Three different atoms in a one-dimensional trap

Atoms A, B and C of masses 1, 6 and 6 move on a continuous line, each in a harmonic trap with ħ = ω = 1. Pairs repel by gδ(x − x′), with g(AB) = 5, g(AC) = 10 and g(BC) = 5. E is the lowest level of odd parity of the internal motion, without the centre of mass's ½.

Bounds are rounded outwards (lower ones down, upper ones up). Gaps come from the printed numbers.

In mass-scaled coordinates this is a plane oscillator, where a pair of reduced mass μ makes a δ line of strength γ = g√μ: 5√(6/7) = 4.6291 for AB, 10√(6/7) = 9.2582 for AC and 5√3 = 8.6603 for BC. Each ordering fills a wedge of angle φ, with cos²φ = (6/7) × (6/7)/1² = 36/49 (31.00°) for BAC, cos²φ = (6/7) × 3/6² = 1/14 (74.50°) for ABC and cos²φ = (6/7) × 3/6² = 1/14 (74.50°) for ACB. Free levels are 2, 2, 4, 4, 4, 4, 6, 6, …, and hard cores on all three pairs give 1 + 180°/74.50° in ABC, so 2 ≤ E ≤ 3.417.

In the free states with (1, 0) and (0, 1) quanta along and across AB, √π V = 4.6291 × [[1, 0], [0, 0]] + 9.2582 × [[36/49, 0.4415], [0.4415, 13/49]] + 8.6603 × [[1/14, −0.2575], [−0.2575, 13/14]] ≈ [[12.050, 1.857], [1.857, 10.498]], with eigenvalues 9.261 and 13.287, so first order estimates 2 + 9.261/√π = 7.225, beyond even the hard-core value.

Weinstein weakens each line by letting it act on only n Hermite modes. With G their free resolvent, each negative eigenvalue of 1/γ + G(ε) is a level lifted above ε. Take ε = 3.13 and the mode x exp(−x²/2), which leaves 1.63 for the motion across. On one line G = Γ(−0.565)/2Γ(−0.065) = 0.1124. Between lines whose directions differ by θ, √π G = Σⱼ C(2j, j) 4⁻ʲ cos²ʲ⁻¹θ (cos²θ − 2j sin²θ)/(2j + 2 − ε):
AB and AC, θ = 31.00°: √(36/49) × [−1/1.13 + (5/49)/0.87 − (216/2401)/2.87 − (2430/16807)/4.87 − 0.150/6.87 + …], so the whole series gives G = −0.4367
AB and BC, θ = 74.50°: √(1/14) × [−1/1.13 − (25/28)/0.87 − (153/1568)/2.87 − (55/6272)/4.87 − 0.000733/6.87 + …], so G = −0.2936
AC and BC, θ = 180° − 74.50°: −√(1/14) × [−1/1.13 − (25/28)/0.87 − (153/1568)/2.87 − (55/6272)/4.87 − 0.000733/6.87 + …], so G = 0.2936.
On AB, AC and BC, 1/γ + G = [[0.2160 + 0.1124, −0.4367, −0.2936], [−0.4367, 0.1080 + 0.1124, 0.2936], [−0.2936, 0.2936, 0.1155 + 0.1124]], with eigenvalues −0.169, −0.0063 and 0.952. Of two free levels under 3.13, none can stay, so E ≥ 3.13. At 3.18, [[0.372, −0.416, −0.297], [−0.416, 0.264, 0.297], [−0.297, 0.297, 0.271]] lifts one of two, too few.

Rayleigh–Ritz with polynomials in each wedge's polar coordinates gives upper bounds. Gaps are relative to the shift from 2, about 1.16.
n | trial functions | lower | upper | gap | time
1 | hard cores | 3.13 | 3.42 | 25% | 0.13 s
2 | 18 | 3.160 | 3.174 | 1.2% | 0.15 s
4 | 60 | 3.16269 | 3.16305 | 0.031% | 0.18 s
8 | 126 | 3.162968 | 3.163021 | 0.0046% | 0.27 s
16 | 270 | 3.1630111 | 3.1630199 | 0.00076% | 0.60 s
32 | 432 | 3.1630182 | 3.1630199 | 0.00015% | 1.7 s
So 3.1630182 ≤ E ≤ 3.1630199. Eight modes give 2.611 without AB (whose trial ⟨V⟩ is 0.074), 2.570 without AC (whose trial ⟨V⟩ is 0.009) and 2.142 without BC (whose trial ⟨V⟩ is 0.136).

The same methods enclose the other low levels of this symmetry.
level | free | bounds (lower at n = 8) | all cores hard
second | 2 | [3.302037, 3.302075] | 1 + 180°/74.50° ≈ 3.416 in ACB
third | 4 | [5.11415, 5.11435] | 3 + 180°/74.50° ≈ 5.416 in ABC
fourth | 4 | [5.26391, 5.26407] | 3 + 180°/74.50° ≈ 5.416 in ACB
fifth | 4 | [5.449956, 5.449965] | 1 + 360°/74.50° ≈ 5.832 in ABC
sixth | 4 | [5.602104, 5.602108] | 1 + 360°/74.50° ≈ 5.832 in ACB

Scaling all couplings:
g(AB), g(AC), g(BC) | lower at n = 16 | upper
0.5, 1, 0.5 | 2.4005123 | 2.4005128
2.5, 5, 2.5 | 2.9740037 | 2.9740090
10, 20, 10 | 3.280586 | 3.280598
50, 100, 50 | 3.387524 | 3.387539